Density-matrix bounds for tetrafluorohydrazine (N₂F₄) as the N1–F1 bond stretches, (4e, 4o)

The model geometry is C2, with these bond lengths in Å: N1–F1, N2–F3 1.42; N1–F2, N2–F4 1.36; N1–N2 1.30. Angles: F1–N1–N2 118°, F2–N1–N2 110°. Dihedrals: F1–N1–N2–F3 −41°, F2–N1–N2–F3 77°. From there N1–F1 is set to r = 1.2, 1.42, 1.7, 2.1, 2.4, 2.8 and 3.5 Å, the pieces moving rigidly. At each point H is the Coulomb Hamiltonian of 4 electrons in the 4 natural orbitals of a singlet CASSCF/6-31G solution, with 23 inner orbitals kept full. This finite model is defined by its integrals in double precision, and its lower bounds say nothing about the continuum.

Orbitals at 1.42 Å (main atomic weights):
1: σ(N1–F2); F2 2p 54%, N1 2p 34%
2: σ(N1–F1); F1 2p 58%, N1 2p 32%
3: σ*(N1–F1); N1 2p 33%, F1 2p 31%, N1 2s 18%
4: σ*(N1–F2); N1 2p 53%, F2 2p 27%

E(r) is H's lowest singlet eigenvalue, in millihartree (mEh) from −506.102 hartree. The correlation energy will mean its depth below the restricted Hartree–Fock solution of H that is reached from Φ, the closed-shell determinant of these orbitals with most weight in that state. How do the lower bounds hold up along this path, and do MP2 or coupled cluster fall below them?

Energy bounds are rounded outwards (lower ones down, upper ones up), and MP2, CCSD and CCSD(T) energies towards E. The bounds' gaps, and the percentages that follow, come from the printed numbers, and are rounded up where marked ≤.

⟨H⟩ is linear in the one- and two-electron density matrices (the moments), so its minimum under conditions that every state obeys is a lower bound, here certified in interval arithmetic. The minimizing moments are called the optimum. With annihilators a, occupations n = a†a and their total N, ⟨B†B⟩ ≥ 0 for any linear combination B of monomials aa (D), a†a† (Q) or a†a (G). For aaa (T1) or a†aa (T2), the three-electron terms cancel in ⟨B†B + BB†⟩ ≥ 0. The moments are spin-invariant, and obey the sum rules ⟨X(N − 4)⟩ = ⟨XS_z⟩ = 0 for X = 1 or a†a.

Full CI gives the trial state Ψ, which is numerically exact, so the gaps below are the lower bounds' own slack.
r | natural occupations | weight of Φ | correlation energy | E ≤
1.2 Å | 1.98 1.95 0.05 0.02 | 0.97 | 66.2 | −31.249
1.42 Å | 1.95 1.94 0.06 0.04 | 0.95 | 84.2 | −84.661
1.7 Å | 1.95 1.82 0.18 0.05 | 0.89 | 116 | −76.688
2.1 Å | 1.95 1.52 0.48 0.05 | 0.74 | 184 | −54.663
2.4 Å | 1.95 1.31 0.69 0.05 | 0.64 | 236 | −47.946
2.8 Å | 1.95 1.14 0.86 0.05 | 0.55 | 289 | −45.147
3.5 Å | 1.95 1.02 0.98 0.05 | 0.49 | 343 | −44.373

Lower bounds, with each gap as a share of the correlation energy:
r | DQ | DQG | DQG+T1 | DQG+T1+T2
1.2 Å | −84.2 (80%) | −32.322 (1.6%) | −31.331 (0.12%) | −31.250 (≤ 0.0016%)
1.42 Å | −156.3 (85%) | −85.995 (1.6%) | −84.817 (0.19%) | −84.662 (≤ 0.0012%)
1.7 Å | −148.3 (62%) | −78.408 (1.5%) | −76.888 (0.17%) | −76.689 (≤ 0.00087%)
2.1 Å | −125.5 (38%) | −56.575 (1.0%) | −54.841 (0.097%) | −54.664 (≤ 0.00055%)
2.4 Å | −123.0 (32%) | −49.502 (0.66%) | −48.052 (0.045%) | −47.948 (≤ 0.00085%)
2.8 Å | −125.3 (28%) | −46.209 (0.37%) | −45.180 (0.011%) | −45.148 (≤ 0.00035%)
3.5 Å | −130.2 (25%) | −45.091 (0.21%) | −44.375 (≤ 0.00059%) | −44.374 (≤ 0.00030%)
mean seconds | 0.02 | 0.04 | 0.05 | 0.1

Next is the DQG optimum, uncertified. An eigenvalue is the least value of a condition's mean square over B with coefficients of norm 1 (– if above −10⁻⁵).
r | DQG gap | largest difference from Ψ's occupations | T1 eigenvalue | T2 eigenvalue | gap closed by T1
1.2 Å | 1.073 | 0.0009 | −0.0014 | −0.0023 | 92%
1.42 Å | 1.334 | 0.0021 | −0.0018 | −0.0030 | 88%
1.7 Å | 1.720 | 0.0024 | −0.0037 | −0.0061 | 88%
2.1 Å | 1.912 | 0.0027 | −0.0060 | −0.010 | 91%
2.4 Å | 1.556 | 0.0069 | −0.0061 | −0.010 | 93%
2.8 Å | 1.062 | 0.0093 | −0.0058 | −0.0098 | 97%
3.5 Å | 0.718 | 0.0042 | −0.011 | −0.015 | 99.7%

At 1.42 Å, Ψ has the leading weights |2200⟩ 0.946, |2020⟩ 0.019, |0202⟩ 0.0088 (digits are occupations of that point's natural orbitals, in order). The DQG optimum violates T1, for example on orbitals 1 [σ(N1–F2)], 2 [σ(N1–F1)], 3 [σ*(N1–F1)] and 4 [σ*(N1–F2)]. Take B₁ = a₃↑a₂↓a₂↑ and B₂ = a₄↑a₂↓a₁↑ (braces are anticommutators).
rounded mean of | Ψ | DQG
{B₁†, B₁} = n₂↑n₂↓n₃↑ + (1−n₂↑)(1−n₂↓)(1−n₃↑) = 1 − n₂↑ − n₂↓ − n₃↑ + n₂↑n₂↓ + n₂↑n₃↑ + n₂↓n₃↑ | 0.0112 | 0.0124
{B₂†, B₂} = n₁↑n₂↓n₄↑ + (1−n₁↑)(1−n₂↓)(1−n₄↑) | 0.0042 | 0.0035
{B₁†, B₂} = [n₂↓ + (1−n₂↓)]a†₂↑a†₃↑a₄↑a₁↑ = a†₂↑a†₃↑a₄↑a₁↑ | −0.0068 | −0.0072
In the last column the cross term's size exceeds the Cauchy–Schwarz limit √(0.0124×0.0035) = 0.0066. For B = B₁ + 2B₂, ⟨B†B + BB†⟩ = 0.0124 + 4×0.0035 − 4×0.0072 = −0.0024, against 0.0008 in Ψ. Alone, this 2×2 block gives E ≥ −85.729, closing 20% of the gap.

That optimum also violates T2, for example on orbitals 1 [σ(N1–F2)], 2 [σ(N1–F1)], 3 [σ*(N1–F1)] and 4 [σ*(N1–F2)]. Take B₁ = a†₁↓a₃↓a₂↑ and B₂ = a†₂↓a₄↓a₂↑.
rounded mean of | Ψ | DQG
{B₁†, B₁} = (1−n₁↓)n₂↑n₃↓ + n₁↓(1−n₂↑)(1−n₃↓) = n₁↓ − n₁↓n₂↑ − n₁↓n₃↓ + n₂↑n₃↓ | 0.0115 | 0.0123
{B₂†, B₂} = n₂↑(1−n₂↓)n₄↓ + (1−n₂↑)n₂↓(1−n₄↓) | 0.0044 | 0.0034
{B₁†, B₂} = −[n₂↑ + (1−n₂↑)]a†₂↓a†₃↓a₄↓a₁↓ = −a†₂↓a†₃↓a₄↓a₁↓ | 0.0068 | 0.0072
In the last column the cross term's size exceeds the Cauchy–Schwarz limit √(0.0123×0.0034) = 0.0065. For B = B₁ − 2B₂, ⟨B†B + BB†⟩ = 0.0123 + 4×0.0034 − 4×0.0072 = −0.0029, against 0.0019 in Ψ. Alone, this 2×2 block gives E ≥ −85.894, closing 7.6% of the gap.

At 2.1 Å, where the DQG gap is largest in mEh, Ψ has the leading weights |2200⟩ 0.739, |2020⟩ 0.235, |0202⟩ 0.017. The DQG optimum violates T1, for example on orbitals 1 [σ(N1–F2)], 2 [σ(N1–F1)], 3 [σ*(N1–F1)] and 4 [σ*(N1–F2)]. Take B₁ = a₃↑a₁↓a₁↑ and B₂ = a₄↑a₂↓a₁↑.
rounded mean of | Ψ | DQG
{B₁†, B₁} = n₁↑n₁↓n₃↑ + (1−n₁↑)(1−n₁↓)(1−n₃↑) = 1 − n₁↑ − n₁↓ − n₃↑ + n₁↑n₁↓ + n₁↑n₃↑ + n₁↓n₃↑ | 0.2526 | 0.2539
{B₂†, B₂} = n₁↑n₂↓n₄↑ + (1−n₁↑)(1−n₂↓)(1−n₄↑) | 0.0009 | 0.0000
{B₁†, B₂} = [n₁↑ + (1−n₁↑)]a†₁↓a†₃↑a₄↑a₂↓ = a†₁↓a†₃↑a₄↑a₂↓ | −0.0111 | −0.0216
In the last column B₂ has a mean square of about zero, which by Cauchy–Schwarz leaves no room for such a cross term. For B = B₁ + 8B₂, ⟨B†B + BB†⟩ = 0.2539 + 64×0.0000 − 16×0.0216 = −0.0917, against 0.1326 in Ψ. Alone, this 2×2 block gives E ≥ −56.144, closing 23% of the gap.

At 3.5 Å, Ψ has the leading weights |2200⟩ 0.495, |2020⟩ 0.480, |0202⟩ 0.012. The DQG optimum violates T1, for example on orbitals 1 [σ(N1–F2)], 2 [π*(N1–F1, N1–F2)], 3 [mixed] and 4 [σ*(N1–F2)]. Take B₁ = a₄↓a₂↑a₁↑ and B₂ = a₄↑a₃↓a₁↑.
rounded mean of | Ψ | DQG
{B₁†, B₁} = n₁↑n₂↑n₄↓ + (1−n₁↑)(1−n₂↑)(1−n₄↓) = 1 − n₁↑ − n₂↑ − n₄↓ + n₁↑n₂↑ + n₁↑n₄↓ + n₂↑n₄↓ | 0.000 | 0.000
{B₂†, B₂} = n₁↑n₃↓n₄↑ + (1−n₁↑)(1−n₃↓)(1−n₄↑) | 0.001 | 0.000
{B₁†, B₂} = [n₁↑ + (1−n₁↑)]a†₂↑a†₄↓a₄↑a₃↓ = a†₂↑a†₄↓a₄↑a₃↓ | 0.000 | −0.006
In the last column B₁ has a mean square of about zero, which by Cauchy–Schwarz leaves no room for such a cross term. For B = B₁ + B₂, ⟨B†B + BB†⟩ = 0.000 + 0.000 − 2×0.006 = −0.012, against 0.001 in Ψ. Alone, this 2×2 block gives E ≥ −44.945, closing 20% of the gap.

MP2, CCSD (iterated from the CISD amplitudes) and CCSD(T) are floating-point values for the same H, on the restricted Hartree–Fock solution that Φ relaxes to. A value below a lower bound is marked with the first rung that shows it. Unmarked values lie above E.
r | HOMO–LUMO gap (hartree) | MP2 | CCSD | CCSD(T)
1.2 Å | 1.22 | −10.5 | −31.100 | −31.222
1.42 Å | 1.06 | −56.3 | −84.34 | −84.605
1.7 Å | 0.69 | −32.0 | −76.07 | −76.637
2.1 Å | 0.42 | 21.9 | −53.86 | −54.98 < DQG+T1
2.4 Å | 0.31 | 42.1 | −47.26 | −48.70 < DQG+T1
2.8 Å | 0.23 | 35.8 | −44.59 | −46.32 < DQG
3.5 Å | 0.16 | −39.9 | −43.88 | −45.83 < DQG
CCSD(T) is below this H's exact energy at 2.1 Å, 2.4 Å, 2.8 Å and 3.5 Å, at 3.5 Å by at least −44.374 − (−45.83) = 1.456 mEh (0.42% of the correlation energy).

One point's lower bound and another's upper bound enclose E(3.5 Å) − E(1.42 Å), which the trial energies put at 40.288.
conditions | at least | at most | width over that
DQG | −45.091 − (−84.661) = 39.57 | −44.373 − (−85.995) = 41.622 | 5.1%
DQG+T1 | −44.375 − (−84.661) = 40.286 | −44.373 − (−84.817) = 40.444 | 0.39%
DQG+T1+T2 | −44.374 − (−84.661) = 40.287 | −44.373 − (−84.662) = 40.289 | 0.0050%
DQG proves that 1.42 Å is the lowest of these points in this orbital space, whereas DQ cannot rule out 1.7 Å, 2.1 Å, 2.4 Å, 2.8 Å or 3.5 Å.